Temple and Schur bounds for Fe₄ as a sulfide-bridged chain

Sites 1, 4 are Fe³⁺ (s = 5/2); sites 2, 3 are Fe²⁺ (s = 2). H = Σ J Sᵢ·Sⱼ over 3 bonds (model values, cm⁻¹):
J = 110 on 3–4
J = 80 on 1–2
J = 60 on 2–3
Bound E(S), the lowest energy of total spin S, and find the ground state's spin.

Bounds are rounded outwards (lower ones down, upper ones up), and the squared elements w and the terms of Schur's sum are rounded up. Errors and differences come from the printed numbers.

With S(…) summing spins, H is H₀ = 80 S₁·S₂ + 110 S₃·S₄ plus V = 60 S₂·S₃. If S(1,2) and S(3,4) have spins a and b, H₀ has Kambe's levels ε = 40 a(a+1) + 55 b(b+1) − 1401.25. Also 60 S₂·S₃ ≥ −60×2×(2 + 1) = −360.

By Weyl, a sector's nth level is at least its nth ε − 360; ρ is this bound for n = 2. Its first Kambe state has ⟨H⟩ = η ≥ E, where each bond of V adds J × projection factors × the dot product of the groups it joins. V's squared elements w to other states follow from 6j symbols, and only nonzero ones are listed. Temple gives E ≥ η − Σw/(ρ − η) if η < ρ. The Schur complement gives E ≥ L if L < ρ and Σ w/(ε − 360 − L) ≤ η − L.

S = 0, 5 multiplets: (a, b) = (1/2, 1/2) at ε = −1330, (3/2, 3/2) at −1045, (5/2, 5/2) at −570, (7/2, 7/2) at 95, …
  η = −1330 + 60×(−4/3)×(−4/3)×(−3/4) = −1410, and ρ = −1405.
  To (3/2, 3/2) at −1045: w = 60²×98/9 = 39200
  Temple: E ≥ −1410 − 39200/5 ≥ −9250.0, worse than Weyl's −1690.
  Schur: L = −1605.6 works, as 39200/200.6 ≤ 195.42 ≤ 195.6.

S = 1, 13 multiplets: (a, b) = (1/2, 1/2) at ε = −1330, (3/2, 1/2) at −1210, (1/2, 3/2) at −1165, (3/2, 3/2) at −1045, …
  η = −1330 + 60×(−4/3)×(−4/3)×(1/4) = −3910/3, between −1303.34 and −1303.33, and ρ = −1570.
  To (3/2, 1/2) at −1210: w = 60²×224/81 < 9956
  To (1/2, 3/2) at −1165: w = 60²×224/81 < 9956
  To (3/2, 3/2) at −1045: w = 60²×490/81 < 21778
  Temple fails, as η ≥ ρ.
  Schur: L = −1636.5 works, as 9956/66.5 + 9956/111.5 + 21778/231.5 ≤ 149.72 + 89.3 + 94.08 = 333.1 ≤ 333.16.

S = 2, 18 multiplets: (a, b) = (3/2, 1/2) at ε = −1210, (1/2, 3/2) at −1165, (3/2, 3/2) at −1045, (5/2, 1/2) at −1010, …
  η = −1210 + 60×(2/15)×(−4/3)×(3/4) = −1218, and ρ = −1525.
  To (1/2, 3/2) at −1165: w = 60²×49/9 = 19600
  To (3/2, 3/2) at −1045: w = 60²×28/225 = 448
  To (5/2, 1/2) at −1010: w = 60²×64/25 = 9216
  To (5/2, 3/2) at −845: w = 60²×98/25 = 14112
  Temple fails, as η ≥ ρ.
  Schur: L = −1591.9 works, as 19600/66.9 + 448/186.9 + 9216/221.9 + 14112/386.9 ≤ 292.98 + 2.4 + 41.54 + 36.48 = 373.4 ≤ 373.9. Weyl's −1570 is better.

S = 3, 20 multiplets: (a, b) = (3/2, 3/2) at ε = −1045, (5/2, 1/2) at −1010, (1/2, 5/2) at −890, (5/2, 3/2) at −845, …
  η = −1045 + 60×(2/15)×(2/15)×(9/4) = −1042.6, and ρ = −1370.
  To (5/2, 1/2) at −1010: w = 60²×28/5 = 20160
  To (1/2, 5/2) at −890: w = 60²×28/5 = 20160
  To (5/2, 3/2) at −845: w = 60²×64/625 = 368.64
  To (3/2, 5/2) at −770: w = 60²×64/625 = 368.64
  To (5/2, 5/2) at −570: w = 60²×1296/625 < 7465
  Temple fails, as η ≥ ρ.
  Schur: L = −1442.6 works, as 20160/72.6 + 20160/192.6 + 368.64/237.6 + 368.64/312.6 + 7465/512.6 ≤ 277.69 + 104.68 + 1.56 + 1.18 + 14.57 = 399.68 ≤ 400. Weyl's −1405 is better.

Diagonalization certifies −1503.672 ≤ E(0) ≤ −1503.671. Errors from that upper end, relative to η − E ≈ −1410 + 1503.671 = 93.671, with Schur and Ritz keeping the lowest Kambe states exactly:
  Weyl: ≥ −1690 (199%)
  Temple: ≥ −9250.0 (8270%)
  1 state: ≥ −1605.6 (109%), ≤ −1410 (100%)
  2 states: ≥ −1507.1 (3.7%), ≤ −1497.4 (6.7%)
  3 states: ≥ −1503.687 (0.017%), ≤ −1503.577 (0.10%)
Second-order perturbation theory, −1410 − 39200/285 ≈ −1547.5, is too low by 47% of η − E.

For other spins Weyl gives E(4) ≥ −1205 from (5/2, 3/2), E(5) ≥ −930 from (5/2, 5/2), E(6) ≥ −650 from (7/2, 5/2), and no less for the rest. That leaves S = 0, 1 and 2 open. With every sector diagonalized, E(0) ≤ −1503.671 and any other spin has E ≥ −1471.03, so 0 is lowest, by at least 32.641 cm⁻¹.